⁵⁰V in the f7/2–p3/2 shell model with a Gaussian force, spin 6

⁵⁰V is modelled as three protons and seven neutrons outside an inert ⁴⁰Ca core, in the finite basis of the orbits 0f7/2 and 1p3/2 at ε = 0 and 2.1 MeV. They interact only through the force v exp(−r₁₂²/(0.6 b)²), for oscillator orbitals of length b, with v = −60, −60, 0 and 0 MeV in triplet-even, singlet-even, triplet-odd and singlet-odd states. Bound E, the lowest of the 1,668 levels with spin I = 6.

Bounds are rounded outwards (lower ones down, upper ones up). Gaps come from the printed numbers, and each set of other percentages is rounded to sum to 100%, counting any unlisted rest.

Diagonal elements of the interaction V, in MeV:
f7/2–f7/2, J = 0…7: −1.76, −0.95, −0.50, −0.52, −0.26, −0.53, −0.16, −1.13
f7/2–p3/2, J = 2…5: −0.48, −0.55, −0.11, −1.05 (T = 0) and −0.72, −0.03, −0.25, 0 (T = 1)
p3/2–p3/2, J = 0…3: −1.30, −0.80, −0.34, −1.03
Between J = 0 pairs in f7/2, p3/2, V ≈ [−1.76, −0.65; −0.65, −1.30].

Average over all determinants of protons (f7/2)³, neutrons (f7/2)⁷. Pair counts times means of the unrounded V, isospin 0 then 1, are 11.8125·(−0.814) + 33.1875·(−0.311) for f7/2–f7/2. With Σε = 0, this centroid, taken without regard to spin, is −19.94.

H is the sum over 45 pairs of V + (ε₁ + ε₂)/9, whose lowest eigenvalues, with their (J, T), are at least −2.094 (0, 1), −1.134 (7, 0), −1.123 (5, 0) and −1.121 (1, 0). So E ≥ 45·(−2.094) ≥ −94.23. By Yang's bound one pair state holds at most 10·16/(2·24) = 10/3 pairs, so filling the multiplets gives E ≥ 10·(−2.094) + 35·(−1.134) ≥ −60.63.

Minimizing ⟨H⟩ over two-body density matrices that obey necessary conditions gives a lower bound. Coupled to good angular momentum, the matrix has 30 entries, with ⟨I²⟩ = 42 (which fixes the spin only on average) and ⟨T²⟩ ≥ 6. D, Q and G require ⟨O†O⟩ ≥ 0 for O = aa, a†a† and a†a, and T1 and T2 require ⟨O†O + OO†⟩ ≥ 0 for a†a†a† and a†a†a, in blocks labelled by the rank and isospin of O. Where a row's optimum clearly violates a block not yet imposed, one is named. The last row gives up isospin averaging, to fix exactly Z = 3 valence protons.
conditions | blocks, largest size | E ≥ | gap | violated eigenvalue | time
D | 12, 3 | −62.45 | 1984% | G(1, 0): −3.6 | 10 ms
DQ | 24, 3 | −62.45 | 1984% | G(1, 0): −3.6 | 20 ms
DG | 28, 4 | −26.33 | 213% | Q(5, 0): −0.032 | 20 ms
DQG | 40, 4 | −26.30 | 212% | T2(5/2, 1/2): −0.19 | 30 ms
+T1 | 58, 12 | −25.55 | 175% | T2(5/2, 1/2): −0.14 | 60 ms
+T2 | 79, 34 | −23.57 | 78% | – | 0.2 s
+sharp Z | 86, 68 | −22.78 | 39% | – | 1 s
From above, diagonalization (6,796 states, 0.3 s) gives −21.98. So −22.78 ≤ E ≤ −21.98 MeV, with the lower bound from the +sharp Z row, whose own certificate isn't printed. Gaps to that upper bound are shares of 2.04 MeV, the trial state's gain below the centroid.

In the trial state, the DQG certificate's squares make up its gap of 4.32 MeV (G 77%, D 20%, Q 3%). Of its 16 G blocks, these matter most. Listed, from unrounded values, are the lowest eigenvalue at the DQ optimum, the MeV lost if the block is dropped, its squares' value in the trial state, and the main transitions in its leading square.
block | eigenvalue | loss | value | transitions
(3, 0) | −3.57 | 2.7 | 0.44 | 46% p3/2→f7/2, 45% f7/2→f7/2, 6% p3/2→p3/2
(5, 0) | −1.83 | 1.6 | 0.42 | 65% f7/2→f7/2, 31% p3/2→f7/2, 4% f7/2→p3/2
(2, 0) | −1.83 | 0.76 | 0.37 | 76% p3/2→f7/2, 12% f7/2→f7/2, 10% f7/2→p3/2
(1, 1) | −1.09 | 0.74 | 1.14 | 51% f7/2→f7/2, 49% p3/2→p3/2
(2, 1) | −0.33 | 0.36 | 0.34 | 66% p3/2→f7/2, 19% f7/2→f7/2, 14% p3/2→p3/2
(1, 0) | −3.57 | 0.17 | 0.05 | 96% p3/2→p3/2
(7, 0) | −0.86 | 0.095 | 0.34 | 100% f7/2→f7/2
(3, 1) | −0.89 | 0.075 | 0.21 | 43% p3/2→p3/2, 36% p3/2→f7/2, 18% f7/2→f7/2

The orbits' occupations (uncertified), and the number of pairs in the fullest J = 0 isotriplet:
optimum | f7/2 | p3/2 | pairs
DQ | 6.43 | 3.57 | 26.16
DQG | 9.07 | 0.93 | 2.94
+T1 | 9.27 | 0.73 | 3.07
+T2 | 9.67 | 0.33 | 2.19
diagonalization | 9.84 | 0.16 | 1.87

The lowest level of each of these spins, with the same H, has these two lower bounds and upper bound:
I | DQG | +T2, proton number fixed exactly | E ≤
0 | −26.88 | −23.63 | −20.45
1 | −26.86 | −23.60 | −21.15
2 | −26.80 | −23.54 | −21.70
3 | −26.72 | −23.44 | −21.60
4 | −26.61 | −23.28 | −21.86
5 | −26.48 | −23.06 | −21.65
6 | −26.30 | −22.78 | −21.98
These figures can't order I = 0, 1, 2, 3, 4 or 5 against I = 6.